Barta bounds for the 5fδ level of NHe⁸⁺ at R = 1.5

An electron in ℝ³ has H = −½Δ − 7/r_A − 2/r_B in atomic units, with A and B fixed 1.5 apart. With ξ = (r_A+r_B)/1.5 and η = (r_B−r_A)/1.5, 5fδ is ρ²e^(2iφ)f(ξ)g(η), in cylindrical ρ and φ, where f has one node and g has one node. We enclose its energy E without any integral.

Bounds are rounded outwards (lower ones down, upper ones up). Gaps come from the printed bounds.

For E = −(8/9)p², 2r_Ar_B(H−E) acts on fg as the sum of
X = −(ξ²−1)∂² − 6ξ∂ + p²(ξ²−1) − 13.5ξ and Y = −(1−η²)∂² + 6η∂ + p²(1−η²) − 7.5η.
X's second eigenvalue α and Y's second β grow with p and cancel at 5fδ, so α + β ≥ 0 at some p proves E ≥ −(8/9)p². Barta's inequality, applied between the nodes, keeps them within the ranges of Xf/f and Yg/g for trial functions with the right numbers of nodes. These ratios have poles unless Xf and Yg vanish at the nodes.

From below, take p = 1.345, t = (ξ−1)/(ξ+1) in [0,1), and f = (ξ+1)^(2.02) e^(−1.345ξ)h(t). Then Xf/f has the term (2.69×5.02 − 13.5)ξ ≥ 0.0038, and the rest is −11.4938 − 8.1204t − [t(1−t)²h″ + (3 − 3.34t − 5.04t²)h′]/h. Put h = (t−0.518)exp(∫v dt) with v ≈ 0.3427, which makes Xf vanish at 0.518. That makes the rest
−6.7303 − 1.0377t + 1.2765t² − 0.1174t³,
whose turning and end values are −6.7303 at t = 0, −6.9498 at 0.43 and −6.6089 at 1. Adding the ξ term's 0.0038, α ≥ −6.946.
Put g = (η−0.3)exp(∫v dη) with v = ℓ + (η−0.3)(0.11), where ℓ ≈ 0.9890 has the least degree that makes Yg vanish at 0.3. Then Yg/g = 1.8090 − 7.5η − 1.8090η² − (1−η²)(1.0240 + 0.2103η + 0.0121η²) + 6η(0.9560 + 0.11η) − (−6.3734 − 1.9780η − 0.22η²), the last bracket coming from differentiating the factor (η−0.3). That is
7.1585 + 0.0038η + 0.0828η² + 0.2103η³ + 0.0121η⁴,
whose turning and end values are 7.0393 at η = −1, 7.1595 at −0.24, 7.1584 at −0.03 and 7.4675 at 1. So β ≥ 7.039, α + β ≥ 0.093, and E ≥ −(8/9)(1.345)² ≥ −1.609. Here and below, coefficients are shown rounded, but each step and value uses the exact ones.

From above, take p = 1.32, and f = (ξ+1)^(2.11) e^(−1.32ξ)h(t). Then Xf/f has the term (2.64×5.11 − 13.5)ξ ≤ −0.0096, and the rest is −11.900 − 8.672t − [t(1−t)²h″ + (3 − 3.06t − 5.22t²)h′]/h. Put h = (t−0.53)exp(∫v dt) with v ≈ 0.376, which makes Xf vanish at 0.53. That makes the rest
−7.369 − 1.336t + 1.495t² − 0.142t³,
whose turning and end values are −7.369 at t = 0, −7.681 at 0.48 and −7.352 at 1. Adding the ξ term's −0.0096, α ≤ −7.36.
Put g = (η−0.29)exp(∫v dη) with v = ℓ + (η−0.29)(0.09), where ℓ ≈ 0.950 has the least degree that makes Yg vanish at 0.29. Then Yg/g = 1.742 − 7.5η − 1.742η² − (1−η²)(0.943 + 0.166η + 0.008η²) + 6η(0.924 + 0.09η) − (−6.371 − 1.900η − 0.18η²)
= 7.170 − 0.224η − 0.087η² + 0.166η³ + 0.008η⁴,
whose turning and end values are 7.148 at η = −1, 7.240 at −0.52, 7.023 at 0.84 and 7.033 at 1. So β ≤ 7.24, α + β ≤ −0.12, and E ≤ −(8/9)(1.32)² ≤ −1.548.

At p = 1.345, α's floor −6.946 becomes −8.74 with the node 0.518 at 0.508 and −7.96 with the node 0.518 at 0.528. At p = 1.345, β's floor 7.039 becomes 5.79 with the node 0.3 at 0.25, 5.65 with the node 0.3 at 0.35 and 6.18 without the coefficient 0.11. Without (ξ+1)^(2.02), Xf/f would fall like −5.43ξ and give no bound.

Tuning p, the nodes and the polynomials in the two exponents, of the listed degrees in t and η, gives these bounds on E. It starts from a fit to the finite-difference results below. The slack is how far the floors lie under α and β at the true p.
degrees | lower | upper | gap/(−E) | slack under α, β | time
1, 1 | −1.641 | −1.548 | 5.9% | 0.04, 0.6 | 50 ms
1, 2 | −1.593 | −1.565 | 1.8% | 0.04, 0.05 | 50 ms
2, 3 | −1.5864 | −1.5849 | 0.095% | 0.006, 0.004 | 60 ms
2, 4 | −1.5861 | −1.5850 | 0.069% | 0.006, 2×10⁻⁵ | 60 ms
3, 5 | −1.585574 | −1.585476 | 0.0062% | 0.0002, 6×10⁻⁶ | 60 ms
4, 7 | −1.5855635 | −1.5855598 | 0.00023% | 3×10⁻⁵, <10⁻⁶ | 80 ms

Finite differences, uncertified, give E ≈ −1.58556 and α = −β ≈ −7.181, with f vanishing at t ≈ 0.522 and g vanishing at η ≈ 0.296.